Casimir bounds for a Heisenberg magnet on the infinite edge-decorated honeycomb lattice

Site i has spin sᵢ and spin vector Sᵢ (ħ = 1), for which its name also stands. Letters name the sites of a cell, subscripts give the cell's coordinates, and H is the sum of h over all translations. Enclose the ground-state energy per cell, e₀, for
  (a) h = −a₀₀·c₀₀ − a₀₀·d₀₀ − a₀₀·f₀₀ + 2b₀₀·c₀₀ + 2b₀₀·d₁₀ + 2b₀₀·f₀₁, with all spins 3/2
  (b) h = a₀₀·c₀₀ + a₀₀·d₀₀ + a₀₀·f₀₀ + b₀₀·c₀₀ + b₀₀·d₁₀ + b₀₀·f₀₁, with all spins 1
  (c) h = a₀₀·c₀₀ + a₀₀·d₀₀ + a₀₀·f₀₀ + b₀₀·c₀₀ + b₀₀·d₁₀ + b₀₀·f₀₁, with spin 3/2 on sites a, c, d and f; 1/2 on site b

Bounds are rounded outwards (lower ones down, upper ones up). Percentages come from the rounded numbers as printed.

(a) Giving each term its own lowest eigenvalue, e₀ ≥ −117/4. Larger blocks can do better, and the addition of angular momenta solves some of them. Translates of a term count as the same term.

If the spins of two groups of sites add up to p ≥ q, the scalar product of their spin vectors is at least −q(p + 1). Allowing stars (a site with some of its neighbours), write h as the sum of the left sides in
  −a₀₀·c₀₀ ≥ −9/4
  −a₀₀·d₀₀ ≥ −9/4
  −a₀₀·f₀₀ ≥ −9/4
  2b₀₀·(c₀₀ + d₁₀ + f₀₁) ≥ −2·(3/2)·(11/2) = −33/2
So e₀ ≥ −93/4 = −23.25.

For an upper bound, take the state, repeated in every cell, with
  b₀₀ and c₀₀ + d₁₀ + f₀₁ (spin 9/2) coupled to spin 3 down, with scalar product −33/4 and ⟨b₀₀ᶻ⟩ = 9/8, ⟨c₀₀ᶻ⟩ = ⟨d₁₀ᶻ⟩ = ⟨f₀₁ᶻ⟩ = −11/8
  a₀₀ᶻ = −3/2
In a group of sites at its largest spin p, Sᵢ acts as sᵢ/p times the group's spin, and an inner bond gives sᵢsⱼ. The moments follow from a rule: if spins p and q are coupled to total spin S with Sᶻ = S, the first has the mean z component [S(S+1) + p(p+1) − q(q+1)]/(2S + 2). A bond between separate factors of the state gives ⟨Sᵢᶻ⟩⟨Sⱼᶻ⟩. This gives ⟨h⟩ = −(−3/2)·(−11/8) − (−3/2)·(−11/8) − (−3/2)·(−11/8) + 2·(−11/4) + 2·(−11/4) + 2·(−11/4) = −363/16 = −22.6875.

Hence −23.25 ≤ e₀ ≤ −22.6875, a gap of 2.5% of the trial energy's depth below the spectrum's mean (at 0).

(b) Term by term, e₀ ≥ −12.

Allowing stars, write h as the sum of the left sides in
  a₀₀·(c₀₀ + d₀₀ + f₀₀) ≥ −1·4 = −4
  b₀₀·(c₀₀ + d₁₀ + f₀₁) ≥ −4
So e₀ ≥ −8.

For an upper bound, take the state, repeated in every cell, with
  c₀₀ + d₁₀ + f₀₁ (spin 3) and b₀₀ coupled to spin 2 up, with scalar product −4 and ⟨b₀₀ᶻ⟩ = −2/3, ⟨c₀₀ᶻ⟩ = ⟨d₁₀ᶻ⟩ = ⟨f₀₁ᶻ⟩ = 8/9
  a₀₀ᶻ = −1
This gives ⟨h⟩ = (−1)·(8/9) + (−1)·(8/9) + (−1)·(8/9) − 4/3 − 4/3 − 4/3 = −20/3 ≤ −6.6666.

Hence −8 ≤ e₀ ≤ −6.6666, a gap of 20% of the trial energy's depth below the spectrum's mean (at 0).

(c) Term by term, e₀ ≥ −15.

Allowing stars, write h as the sum of the left sides in
  a₀₀·(c₀₀ + d₀₀ + f₀₀) ≥ −(3/2)·(11/2) = −33/4
  b₀₀·(c₀₀ + d₁₀ + f₀₁) ≥ −(1/2)·(11/2) = −11/4
So e₀ ≥ −11.

For an upper bound, take the state, repeated in every cell, with
  c₀₀ + d₀₀ + f₀₀ (spin 9/2) and a₀₀ coupled to spin 3 up, with scalar product −33/4 and ⟨a₀₀ᶻ⟩ = −9/8, ⟨c₀₀ᶻ⟩ = ⟨d₀₀ᶻ⟩ = ⟨f₀₀ᶻ⟩ = 11/8
  b₀₀ᶻ = −1/2
This gives ⟨h⟩ = −11/4 − 11/4 − 11/4 + (−1/2)·(11/8) + (−1/2)·(11/8) + (−1/2)·(11/8) = −165/16 = −10.3125.

Hence −11 ≤ e₀ ≤ −10.3125, a gap of 6.7% of the trial energy's depth below the spectrum's mean (at 0).